Quantum bond vibrations in a C₁₆H₁₂²⁻ skeleton with one five-membered ring and two six-membered rings

In a Su–Schrieffer–Heeger model without Coulomb terms, 18 π electrons in all, each of spin ½, move on 16 carbon atoms, bonded along 1–2–3–4–5–6–7–2, 4–11–10–9–8–5, 9–12–13–14–15–16–12. The one-electron matrix h has −t on each of the 18 bonds, and each t is the coordinate of its own untruncated oscillator, with the potential (t − 1)²/κ and the quantum ω. In units of an unstrained bond's hopping, κ = 0.5 and ω = 0.1. Enclose the ground energy E, counted from the free oscillators' zero-point energy.

Bounds are rounded outwards (lower ones down, upper ones up), and both terms of a bond's energy are rounded so as to lower it. The tables' gaps come from the printed numbers.

At t = 1, det(x + h) = (x² + x − 1)(x¹⁴ − x¹³ − 16x¹² + 15x¹¹ + 97x¹⁰ − 84x⁹ − 282x⁸ + 222x⁷ + 410x⁶ − 288x⁵ − 278x⁴ + 170x³ + 67x² − 35x − 1). The occupied Hückel levels are −2.402, −2.142, −1.724, −1.328, −1.253, −0.714, −0.618, −0.493, 0.027, which before rounding give −21.293. A Lewis structure that doubles 1–2, 3–4, 5–8, 6–7, 9–12, 10–11, 13–14, at t = 1.5, gives E ≤ −7·2.5 = −17.5.

At any geometry the electrons' energy is at least −tr|X| + 2μ, with X = h − μ, and tr|X| ≤ tr(A + XA⁻¹X)/2 for every matrix A > 0. That is quadratic in the t's, so H lies above a set of softened harmonic oscillators. For μ = 0 and a diagonal A, each atom adds −A/2. A bond gains −ct², with c the mean of 1/A on its two atoms, and its ground energy is −c/(1 − κc) + (ω/2)(√(1 − κc) − 1).
A = 2, as in McClelland's bound, gives E ≥ −16·1 − 18(0.6667 + 0.0067) = −28.1212. Better, take A = 1.4 on the one atom with one bond, 1.9 on the ten atoms with two bonds and 2.3 on the five atoms with three bonds:
one bond of type 1–3: c = 185/322, 1 − κc = 459/644, energy −0.8062 − 0.0078
five bonds of type 2–2: c = 10/19, 1 − κc = 14/19, energy −0.7143 − 0.0071
ten bonds of type 2–3: c = 210/437, 1 − κc = 332/437, energy −0.6326 − 0.0065
two bonds of type 3–3: c = 10/23, 1 − κc = 18/23, energy −0.5556 − 0.0058
So E ≥ −(1·1.4 + 10·1.9 + 5·2.3)/2 − 1·0.814 − 5·0.7214 − 10·0.6391 − 2·0.5614 = −27.8848.

From above, relaxing the bonds to t = 1 + κp, with p the bond order, moves the levels to −3.08, −2.76, −2.25, −1.75, −1.58, −0.99, −0.83, −0.67, 0.04, at an elastic cost of 3.246. From the unrounded levels, that determinant gives E ≤ −24.526, and mixing in states with one phonon and one electron–hole pair gives E ≤ −24.572 (40 ms). The unrounded levels' HOMO–LUMO gap goes from 0.647 to 0.918. The tables give upper minus lower bound relative to the upper bound's gain over Hückel, here 3.279. The choice A = |X|, with μ at the Fermi level, makes the inequality exact at one geometry. At the relaxed one its diagonal is 1.15, 2.14, 1.59, 2.07, 2.04, 1.73, 1.69, 1.67, 2.02, 1.74, 1.71, 2.07, 1.76, 1.81, 1.81, 1.76. The first two rows are worked above, and each later bound is a separate certificate with a full matrix A.
A | E ≥ | gap
a number | −28.1212 | 108%
by number of bonds | −27.8848 | 101%
|X| with every t ≈ 1.30 | −24.776 | 6.2%
|X| at the relaxed geometry | −24.718 | 4.5%
optimized (80 ms) | −24.715 | 4.4%

At the relaxed geometry the comparison potential touches the true one and is convex, so for classical nuclei that geometry is the global minimum (to 10⁻⁶ in energy). The optimized A leaves frequencies of 0.63 to 0.88 times ω. Against the determinant it loses 0.189, 1.5% of that in the potential's minimum and 98.5% in zero-point energy, while the phonon admixture gains 0.046. Uncertified:
bonds | Hückel p | relaxed t | mean t in the lower bound
1–2 | 0.64 | 1.34 | 1.34
2–3 | 0.55 | 1.27 | 1.27
2–7 | 0.48 | 1.22 | 1.22
3–4 | 0.59 | 1.30 | 1.30
4–5 | 0.50 | 1.25 | 1.25
4–11 | 0.54 | 1.26 | 1.26
5–6 | 0.52 | 1.25 | 1.25
5–8 | 0.59 | 1.29 | 1.29
6–7 | 0.77 | 1.40 | 1.39
8–9 | 0.65 | 1.33 | 1.33
9–10 | 0.56 | 1.27 | 1.27
9–12 | 0.38 | 1.17 | 1.18
10–11 | 0.73 | 1.37 | 1.37
12–13, 12–16 | 0.60 | 1.30 | 1.30
13–14, 15–16 | 0.66 | 1.33 | 1.33
14–15 | 0.63 | 1.32 | 1.31

one change | range of relaxed t | E ≥, relaxed A | E ≥, optimized A | E ≤ | gap
ω = 0.03 | as above | −24.585 | −24.584 | −24.541 | 1.3%
ω = 0.3 | as above | −25.101 | −25.075 | −24.651 | 13%
ω = 0.5 | as above | −25.483 | −25.420 | −24.718 | 20%
ω = 1 | as above | −26.438 | −26.233 | −24.849 | 39%
κ = 0.1 | 1.04 to 1.08 | −21.982 | −21.981 | −21.949 | 4.9%
κ = 0.2 | 1.07 to 1.16 | −22.668 | −22.667 | −22.604 | 4.8%
κ = 0.3 | 1.11 to 1.24 | −23.352 | −23.351 | −23.260 | 4.6%
κ = 1.2 | 1.37 to 2.00 | unstable | −29.477 | −29.175 | 3.8%
κ = 1.5 | 1.44 to 2.27 | unstable | −31.525 | −31.155 | 3.8%